Bottom of the lowest band, from local energies, in a tetragonal lattice with space group P4/mnc

A particle in the infinite continuum has H = −∇² + V, where

V = −C₁ + 0.6 C₂
C₁ = cos x cos z + cos y cos z
C₂ = sin 2x sin y − sin x sin 2y

The coordinates are the phases bᵢ·r of the cell's reciprocal basis, so ∇² = ∂x² + ∂y² + 1.5∂z², with energies in units of ħ²b₁²/2m. Reciprocal vectors G = (h, j, l) have integer entries, and |G|² = h² + j² + 1.5l². Bound the least energy E₀, which is measured from V's mean.

Bounds are rounded outwards (lower ones down, upper ones up). Percentages come from the printed numbers.

Term by term V ≥ −(1×2 + 0.6×2) = −3.2, and subdividing the cell proves V ≥ v = −2.01. To improve on E₀ ≥ −2.01, write H = (∇ + ∇S)†·(∇ + ∇S) + ε, with S real and periodic. Here ε = V + ∇²S − |∇S|² is the local energy of exp(−S). The first term is nonnegative and annihilates exp(−S), so min ε ≤ E₀ ≤ max ε (Barta).

Build S from C₁ and C₂. Each symmetrized wave C below has −∇²C = tC, so its coefficient in ∇Cᵢ·∇Cⱼ is that in CᵢCⱼ times (tᵢ + tⱼ − t)/2.

wave | t | size at most
C₁ | 2.5 | 2
C₂ | 5 | 2
C₃ = cos x cos y | 2 | 1
C₄ = cos 2x + cos 2y | 4 | 2
C₅ = cos 2z | 6 | 1
C₆ = cos x cos y cos 2z | 8 | 1
C₇ = cos 3x cos y + cos x cos 3y | 10 | 2
C₈ = cos 2x cos 2z + cos 2y cos 2z | 10 | 2
C₉ = sin 3x sin y cos z − sin x sin 3y cos z | 11.5 | 2
C₁₀ = cos 4x + cos 4y | 16 | 2
C₁₁ = cos 3x cos 3y | 18 | 1
C₁₂ = cos 4x cos 2y + cos 2x cos 4y | 20 | 2

C₁² = 1/2 + C₃ + (1/4) C₄ + (1/2) C₅ + C₆ + (1/4) C₈, so |∇C₁|² = 5/4 + (3/2) C₃ + (1/8) C₄ − (1/4) C₅ − (3/2) C₆ − (5/8) C₈
C₁C₂ = (1/2) C₉, so ∇C₁·∇C₂ = −C₉
C₂² = 1/2 − (1/2) C₃ − (1/4) C₄ + (1/2) C₇ − (1/4) C₁₀ − (1/2) C₁₁ + (1/4) C₁₂, so |∇C₂|² = 5/2 − 2 C₃ − (3/4) C₄ + (3/4) C₁₀ + 2 C₁₁ − (5/4) C₁₂

For S = s₁C₁ + s₂C₂, ε has mean −1.25 s₁² − 2.5 s₂², and its terms include C₁ times −1 − 2.5 s₁ and C₂ times 0.6 − 5 s₂.

The coefficients −0.4 and 0.12 would make ∇²S cancel V. Tuned for a term-by-term estimate, S = −0.38 C₁ + 0.12 C₂ gives
ε = −0.2165 − 0.05 C₁ − 0.1878 C₃ − 0.00725 C₄ + 0.0361 C₅ + 0.2166 C₆ + 0.09025 C₈ − 0.0912 C₉ − 0.0108 C₁₀ − 0.0288 C₁₁ + 0.018 C₁₂.
The waves add up to at most 1.0043 in size, so E₀ ≥ −1.221.

Tuned for the true minimum, S = −0.29 C₁ + 0.1 C₂ gives
ε = −0.130125 − 0.275 C₁ + 0.1 C₂ − 0.10615 C₃ − 0.0030125 C₄ + 0.021025 C₅ + 0.12615 C₆ + 0.0525625 C₈ − 0.058 C₉ − 0.0075 C₁₀ − 0.02 C₁₁ + 0.0125 C₁₂.
Subdivision proves −0.655 ≤ ε ≤ 0.56 everywhere.

Since min ε is concave in S, it can be maximized numerically, and then proved by subdivision. The listed waves join S in order of their terms' sizes in the last ε above. The shortfall is measured from the upper end of −0.23950 ≤ E₀ ≤ −0.23949, which Ritz's method and a Schur complement give in 616 fully symmetric functions (the ground state is positive, so it has that symmetry).

waves in S | rounded coefficients of C₁, C₂ | E₀ ≥ | relative shortfall | time
C₁ and C₂ | −0.29, 0.10 | −0.655 | 173% | 59 ms
+ C₆, C₉ | −0.35, 0.11 | −0.493 | 106% | 0.1 s
+ C₃, C₈, C₁₂ | −0.37, 0.10 | −0.324 | 35% | 3.9 s
+ C₄, C₅, C₇, C₁₀, C₁₁ | −0.38, 0.11 | −0.299 | 25% | 4.7 s
+ 12 more from the previous row's ε | −0.40, 0.12 | −0.252 | 5.2% | 0.96 s
+ 24 more from the previous row's ε | −0.40, 0.12 | −0.2416 | 0.88% | 2.2 s

Add one wave to C₁ and C₂ and optimize again, for six of the ten others. C₃ with a rounded coefficient of −0.11 gives E₀ ≥ −0.446 (removing 50% of the shortfall), C₅ with 0.025 gives −0.524 (32%), C₆ with 0.031 gives −0.493 (39%), C₈ with 0.014 gives −0.491 (39%) and C₁₂ with −0.0022 gives −0.595 (14%). C₉ removes little or nothing.

Second-order perturbation theory gives −1²×(1/2)/2.5 − 0.6²×(1/2)/5 ≈ −0.2360, which is provably too high, by about 1.5% of |E₀|.